14 free fermions in a polyomino of 14 squares

· A · · ·
B C D E ·
F G H I J
K L M N ·

A to N are unit squares. Spinless fermions fill the lowest 14 levels λₙ of the continuum −∇² in their union, which has hard walls. Bound each level and the total energy. How sharp is Yang's inequality?

Bounds are rounded outwards (lower ones down, upper ones up). Gaps and percentages come from the printed bounds.

With area 14, the Li–Yau bound on the sum is 2π×14²/14 ≥ 87.96. Cutting the region into rectangles, and freeing each side that isn't entirely wall, lowers every level. A rectangle's levels are π² times the sum of (half-waves/length)² along x and y:

piece | size | hard on | levels/π²
A | 1×1 | left, right, top | 1 + (1/2)² = 5/4; too high: 1 + (3/2)² = 13/4
BCDEFGHIKLMN | 4×3 | left, bottom | (1/8)² + (1/6)² = 25/576; (3/8)² + (1/6)² = 97/576; (1/8)² + (1/2)² = 17/64; (3/8)² + (1/2)² = 25/64; (5/8)² + (1/6)² = 241/576; (5/8)² + (1/2)² = 41/64; (1/8)² + (5/6)² = 409/576; (7/8)² + (1/6)² = 457/576; (3/8)² + (5/6)² = 481/576; (7/8)² + (1/2)² = 65/64; (5/8)² + (5/6)² = 625/576; (9/8)² + (1/6)² = 745/576; too high: (1/8)² + (7/6)² = 793/576
J | 1×1 | right, bottom, top | (1/2)² + 1 = 5/4; too high: (3/2)² + 1 = 13/4

Hard partitions raise every level:

piece | size | levels/π²
A, J | 1×1 | 1 + 1 = 2; too high: 1 + 2² = 5
BCDEFGHIKLMN | 4×3 | (1/4)² + (1/3)² = 25/144; (1/2)² + (1/3)² = 13/36; (1/4)² + (2/3)² = 73/144; (3/4)² + (1/3)² = 97/144; (1/2)² + (2/3)² = 25/36; (3/4)² + (2/3)² = 145/144; (1/4)² + 1 = 17/16; 1 + (1/3)² = 10/9; (1/2)² + 1 = 5/4; 1 + (2/3)² = 13/9; (3/4)² + 1 = 25/16; (5/4)² + (1/3)² = 241/144; (1/4)² + (4/3)² = 265/144; 1 + 1 = 2

Crouzeix–Raviart levels μₙ on triangles of diameter at most h give 1/λₙ ≤ 1/μₙ + (0.1893h)² (Liu). This proves λ₁₆ ≥ 19.1, which lets the Lehmann–Goerisch method turn 15 piecewise polynomial Ritz functions into lower bounds. Level by level, there are four lower bounds and two upper ones:

n | ≥ cut | ≥ enclosing 5×4 box | ≥ Liu | ≥ Lehmann | ≤ Ritz | ≤ partitioned
1 | 0.42 | 1.01 | 1.62 | 1.62843 | 1.62845 | 1.72
2 | 1.66 | 2.19 | 3.35 | 3.37363 | 3.37365 | 3.57
3 | 2.62 | 2.86 | 4.70 | 4.74189 | 4.74191 | 5.01
4 | 3.85 | 4.04 | 6.17 | 6.23121 | 6.23124 | 6.65
5 | 4.12 | 4.16 | 6.62 | 6.67738 | 6.67740 | 6.86
6 | 6.32 | 5.94 | 9.27 | 9.39887 | 9.39893 | 9.94
7 | 7.00 | 6.02 | 9.73 | 9.86018 | 9.86024 | 10.49
8 | 7.83 | 6.93 | 9.81 | 9.92290 | 9.92293 | 10.97
9 | 8.24 | 7.13 | 11.70 | 11.83734 | 11.83742 | 12.34
10 | 10.02 | 8.78 | 13.13 | 13.31881 | 13.31895 | 14.26
11 | 10.70 | 9.10 | 13.52 | 13.71817 | 13.71830 | 15.43
12 | 12.33 | 10.26 | 14.48 | 14.70923 | 14.70941 | 16.52
13 | 12.33 | 10.48 | 15.44 | 15.68780 | 15.68807 | 18.17
14 | 12.76 | 11.44 | 16.97 | 17.21824 | 17.21919 | 19.74

Below, bracketing sums the cut and partitioned columns, and the finer Liu row and the last row sum theirs. The other rows are separate runs. Rows with a polynomial degree use Lehmann–Goerisch and Ritz, on meshes that are plain or graded towards the re-entrant corners. Liu's totals are compared with the last upper bound.

method | size | total ≥ | total ≤ | gap/upper | time
bracketing | 3 and 3 pieces | 100 | 152 | 34% | –
Liu, h = 0.50 | 318 edges | 116.8 | – | 16% | 30 ms
Liu, h = 0.13 | 5304 edges | 136.5 | – | 1.3% | 0.5 s
degree 2 | 95 functions | no bound, as Ritz value 15 is 20.54 | 145.4 | – | 5 ms
degree 3 | 226 functions | 133.7 | 139.0 | 3.8% | 20 ms
degree 3, graded | 634 functions | 136.6 | 138.7 | 1.5% | 40 ms
degree 5, graded | 2976 functions | 138.3240 | 138.3261 | 0.0015% | 0.2 s

In the plane, Yang's second inequality limits each level to three times the mean of those before it. For n = 2 to 14, the Ritz values make that at most 4.89, 7.51, 9.75, 12.0, 13.6, 16.1, 18.0, 19.5, 21.3, 23.1, 24.8, 26.4, 28.0. It comes closest at n = 6, where Lehmann's bound is 69% of the limit.